27 particles with the screened vortex repulsion K₀(2r) in a periodic 2D cell

27 identical classical particles lie in a periodic cell of area 27, which is a 1 : √3 rectangle. They and their images interact by v(r) = K₀(2r). Enclose e₀, the least value of the energy per particle e.

Bounds, including those on the frustration, are rounded outwards (lower ones down, upper ones up). Gaps come from the printed bounds.

The edges are 3.948, 6.839, and the wave exp(2πik·x) with indices (n₁ n₂) has k² = q/46.765, where q = 3n₁² + n₂². Take Ewald's split v = s + w with s = ∫ exp(−τr²) exp(−1/τ) dτ/(2τ) over τ > π, and let a hat denote the Fourier transform. Then e = b + ½ Σ s(r) + ½ Σ m ŵ(k). The first sum is over a particle's partners and images, averaged over particles, and the second over k ≠ 0, with m = |Σ exp(2πik·x)|²/729. The constant is b = [ŵ(0) − w(0)]/2 = 0.355735. Both sums are nonnegative, so e₀ ≥ 0.3557.

A Bravais lattice fits if its reciprocal basis has integer indices with determinant ±27. The best found are:
basis | q | first three r (partners) | ½ Σ s | ½ Σ m ŵ | e, at most
(4 1) (1 7) | 49, 52 | 1.024 (2), 1.054 (2), 1.161 (2) | 0.00727 | 0.00781 | 0.37082
(3 4) (3 −5) | 43, 52 | 0.959 (2), 1.054 (2), 1.316 (2) | 0.00880 | 0.00952 | 0.37406
(1 6) (4 −3) | 39, 57 | 0.913 (2), 1.104 (2), 1.34 (2) | 0.01028 | 0.01117 | 0.37719
(2 −5) (3 6) | 37, 63 | 0.889 (2), 1.161 (2), 1.275 (2) | 0.01136 | 0.01238 | 0.37948
None of 304 numerical descents beats the first.

Following Delsarte and Yudin, move a function g(x) = Σ g_k cos(2πk·x)/27 from the first sum to the second. Both stay nonnegative if g lies below s summed over images and g_k ≥ −ŵ(k), and the bound rises by [g₀ − g(0)]/2. Linear programs find g, and Taylor bounds on boxes prove the inequality. Gaps are relative to the 0.0151 between b and the upper bound. Unused waves have g_k = 0, so their ½ Σ m ŵ is dropped, which is listed for the best trial on the same scale. The relaxed (dual) optimum can give an unused wave an impossible m ≤ −0.002, and the first with k² < 5.5 is named.
q up to | waves | lower bound | gap | dropped | violated | seconds
13 | 26 | 0.3569 | 92% | 52% | m(0 4) = −0.24 | 0.2
31 | 60 | 0.36177 | 60% | 52% | m(0 6) = −0.34 | 0.2
52 | 102 | 0.36582 | 33% | 7.7% | m(4 5) = −0.12 | 0.5
103 | 186 | 0.37003 | 5.2% | under 0.1% | m(6 1) = −0.22 | 0.5
157 | 294 | 0.37020 | 4.1% | under 0.1% | m(0 13) = −0.091 | 0.7
229 | 422 | 0.37021 | 4.0% | under 0.1% | m(8 7) = −0.13 | 1.3
So 0.37021 ≤ e₀ ≤ 0.37082.

Some waves of the best certificate, with m averaged over those related by symmetry (uncertified; 0 means zero within the solvers' tolerance):
indices | number | q | k | ŵ | ŵ + g_k | m, relaxed | m, trial
(0 1) | 2 | 1 | 0.146 | 0.882 | 0.902 | 0 | 0
(1 0) | 2 | 3 | 0.253 | 0.572 | 0.587 | 0 | 0
(0 2) | 2 | 4 | 0.292 | 0.474 | 0.486 | 0 | 0
(0 6) | 2 | 36 | 0.877 | 0.0118 | 0.00531 | 0 | 0
(3 3) | 4 | 36 | 0.877 | 0.0118 | 0.00554 | 0 | 0
(2 5) | 4 | 37 | 0.889 | 0.0108 | 0.00476 | 0 | 0
(1 6) | 4 | 39 | 0.913 | 0.00901 | 0.00367 | 0 | 0
(3 4) | 4 | 43 | 0.959 | 0.00631 | 0.0014 | 0 | 0
(2 6) | 4 | 48 | 1.013 | 0.00408 | 0.00025 | 0 | 0
(4 0) | 2 | 48 | 1.013 | 0.00408 | 0 | 0.022 | 0
(0 7) | 2 | 49 | 1.024 | 0.00375 | 0 | 0.011 | 0
(4 1) | 4 | 49 | 1.024 | 0.00375 | 0 | 0.043 | 0.50
(1 7) | 4 | 52 | 1.054 | 0.00290 | 0 | 0.35 | 0.50
(3 5) | 4 | 52 | 1.054 | 0.00290 | 0 | 0.35 | 0
(4 2) | 4 | 52 | 1.054 | 0.00290 | 0 | 0.29 | 0
(4 3) | 4 | 57 | 1.104 | 0.00191 | 0 | 0.16 | 0
(2 7) | 4 | 61 | 1.142 | 0.00137 | 0 | 0.11 | 0
(3 6) | 4 | 63 | 1.161 | 0.00116 | 0 | 0.058 | 0.50
(0 8) | 2 | 64 | 1.170 | 0.00107 | 0 | 0.12 | 0
(4 4) | 4 | 64 | 1.170 | 0.00107 | 0 | 0.054 | 0
(5 8) | 4 | 139 | 1.724 | 3.32×10⁻⁶ | 7.1×10⁻⁵ | 0 | 0.50
Over all waves, and from unrounded values, the trial's ½ Σ (ŵ + g_k) m is 13% of the gap, with 12% from (5 8), and its pairs' s − g is the rest.

The infinite triangular crystal has e = 0.369938. This cell provably frustrates it, by between 0.00027 and 0.00089 per particle.